Weighted clusters for the transverse-field Ising ferromagnet on the pyrochlore lattice, h = 2.5

Spins 1/2 with Pauli matrices X, Y, Z sit on the infinite pyrochlore lattice (corner-sharing tetrahedra). Its 3D cell has four sites (A1 to A4), and A2(0,0,−1) is A2 shifted by (0,0,−1) cells. Each cell's twelve bonds are equivalent, with J = −1: A1–A2, A1–A2(0,0,−1), A1–A3, A1–A3(1,0,0), A1–A4, A1–A4(0,1,0), A2–A3, A2–A3(1,0,1), A2–A4, A2–A4(0,1,1), A3–A4, A3–A4(−1,1,0).
H = Σ J ZᵢZⱼ − h Σ Xᵢ counts each bond once, with h = 2.5. Bound the ground-state energy per site, e.

Bounds are rounded outwards (lower ones down, upper ones up). Gaps and percentages come from the printed numbers.

Let z be the mean of ⟨ZZ⟩ over the bonds and x that of ⟨X⟩ over the sites. Then e = −3z − 2.5 x. A site's X term anticommutes with its half of its bonds, of norm 3. Their squares add, so e ≥ −√(2.5² + 3²) ≥ −3.9052.

Any state bounds e from above. These repeat a unit along the given cell vectors, perhaps with commuting or disjoint gates on top, so that interval arithmetic can evaluate them on the infinite lattice.
optimized unit | repeated by | e ≤
four unentangled spins | (1,0,0) (0,1,0) (0,0,1) | −3.5208
four spins with 12 commuting gates exp(−iθSᶻSᶻ), one a bond, in local axes | (1,0,0) (0,1,0) (0,0,1) | −3.5255
one 16-site cluster | (1,1,1) (1,0,2) (1,−1,−1) | −3.5238
one 16-site cluster joined by four 4-site gates | (1,1,1) (1,−1,1) (1,−1,−1) | −3.5257

For Anderson's cluster bound, spread one cell's total couplings, −12 for z and −10 for x, over the matching terms in a cluster, to make an operator W. Averaged over its symmetry copies, ⟨W⟩ = 4e in the ground state, so e ≥ λ/4 for its lowest eigenvalue λ. The weights can be tuned, and other terms added with weights that cancel over equivalent places, since neither changes that average. These are five of 42 clusters tried with tuned weights, each the best trade-off of bound and simplicity in its size range:
I, a triangle with two of its ten neighbours: A1, A2, A4, A1(0,0,1), A4(0,1,1)
II, A1 with its six neighbours: A1, A2, A3, A4, A2(0,0,−1), A3(1,0,0), A4(0,1,0)
III, a bond with four of its eight neighbours and two further sites: A1, A2, A3, A4, A1(0,0,1), A2(0,0,−1), A3(1,−1,0), A4(−1,1,0)
IV, a tetrahedron with six of its twelve neighbours: A1, A2, A3, A4, A1(−1,0,0), A1(0,−1,0), A3(1,0,0), A4(0,1,0), A3(1,−1,0), A4(−1,1,0)
V, a tetrahedron with nine of its twelve neighbours: A1, A2, A3, A4, A2(0,0,−1), A2(−1,0,−1), A2(0,−1,−1), A1(−1,0,0), A1(0,−1,0), A3(1,0,0), A4(0,1,0), A3(1,−1,0), A4(−1,1,0)

The table has certified lower bounds on e, with the number of free weights in brackets. The gap is from a row's best bound to the best trial state's energy, relative to that energy's magnitude, 3.5257.
cluster | sites | bonds | equal weights | tuned weights | added pair terms | added three-site terms | gap | seconds
I | 5 | 6 | −3.6151 | −3.5650 (2) | −3.5646 (4) | −3.5646 (6) | 1.1% | 0.1
II | 7 | 12 | −3.5719 | −3.5363 (2) | −3.5351 (4) | −3.5350 (9) | 0.26% | 0.5
III | 8 | 10 | −3.7249 | −3.5357 (3) | −3.5331 (7) | −3.5328 (13) | 0.20% | 0.8
IV | 10 | 15 | −3.6183 | −3.5306 (5) | −3.5283 (14) | −3.5281 (61) | 0.068% | 13
V | 13 | 24 | −3.5733 | −3.5280 (8) | −3.5264 (33) | not run | 0.020% | 45
On V, tuned weights close 95% of the gap from −3.5733 and added pair terms 3.4%.

Number the sites of II from 1 to 7. Each row's terms share its weight evenly.
for | terms | equal weight | mean in a ground state of that W | tuned weight
z | 1–2, 1–3, 1–4, 1–5, 1–6, 1–7 | −6 | 0.818 | −11.2
z | 2–3, 2–4, 3–4, 5–6, 5–7, 6–7 | −6 | 0.761 | −0.8
x | 1 | −10/7 | 0.314 | −4.8
x | 2, 3, 4, 5, 6, 7 | −60/7 | 0.510 | −5.2
Equal weights let x be 0.314 on site 1 but 0.510 on the equivalent site 2. Tuning gives these two terms the weights −4.8 and −0.87, and both means become 0.448 in a mixture of the tuned W's lowest states. With these rounded weights, interval Cholesky factorization proves W ≥ −14.1452, so e ≥ −3.5363.

That optimum still tells apart operators that the lattice makes equivalent. Added terms equalize the set below, the best of up to four tried, using one of the two further free weights.
added terms | mean beforehand | weight
Y₁Y₂, Y₁Y₃, Y₁Y₄, Y₁Y₅, Y₁Y₆, Y₁Y₇ | −0.048 | −1.1
Y₂Y₃, Y₂Y₄, Y₃Y₄, Y₅Y₆, Y₅Y₇, Y₆Y₇ | −0.039 | 1.1
The four earlier weights are now −17, 5, −7.3, −2.7. With this rounding, W ≥ −14.1404, so e ≥ −3.5351, a gain of 0.0012.

The best lower bound is the table's entry for V with added pair terms, whose certificate isn't printed. So −3.5264 ≤ e ≤ −3.5257. Quantum Monte Carlo on 864 sites at temperature 1/10 gives an uncertified −3.5264 ± 0.0006.

Retuning cluster IV, without added terms, at other values of h gives these bounds, beside its uncertified means:
h | e ≥ | z | x
1 | −3.0836 | 0.97 | 0.17
1.5 | −3.1886 | 0.94 | 0.25
2 | −3.3369 | 0.88 | 0.34
3 | −3.7744 | 0.72 | 0.54
3.5 | −4.0751 | 0.59 | 0.66
4.5 | −4.8425 | 0.34 | 0.85
Used as a trial state at another h, the original ground state has energy e + (−x)(h − 2.5), which can't be below that row's bound. Since e ≤ −3.5257, h = 3 gives x ≤ (−3.7744 + 3.5257)/(−0.5) ≤ 0.498 and h = 2 gives x ≥ (−3.3369 + 3.5257)/0.5 ≥ 0.377.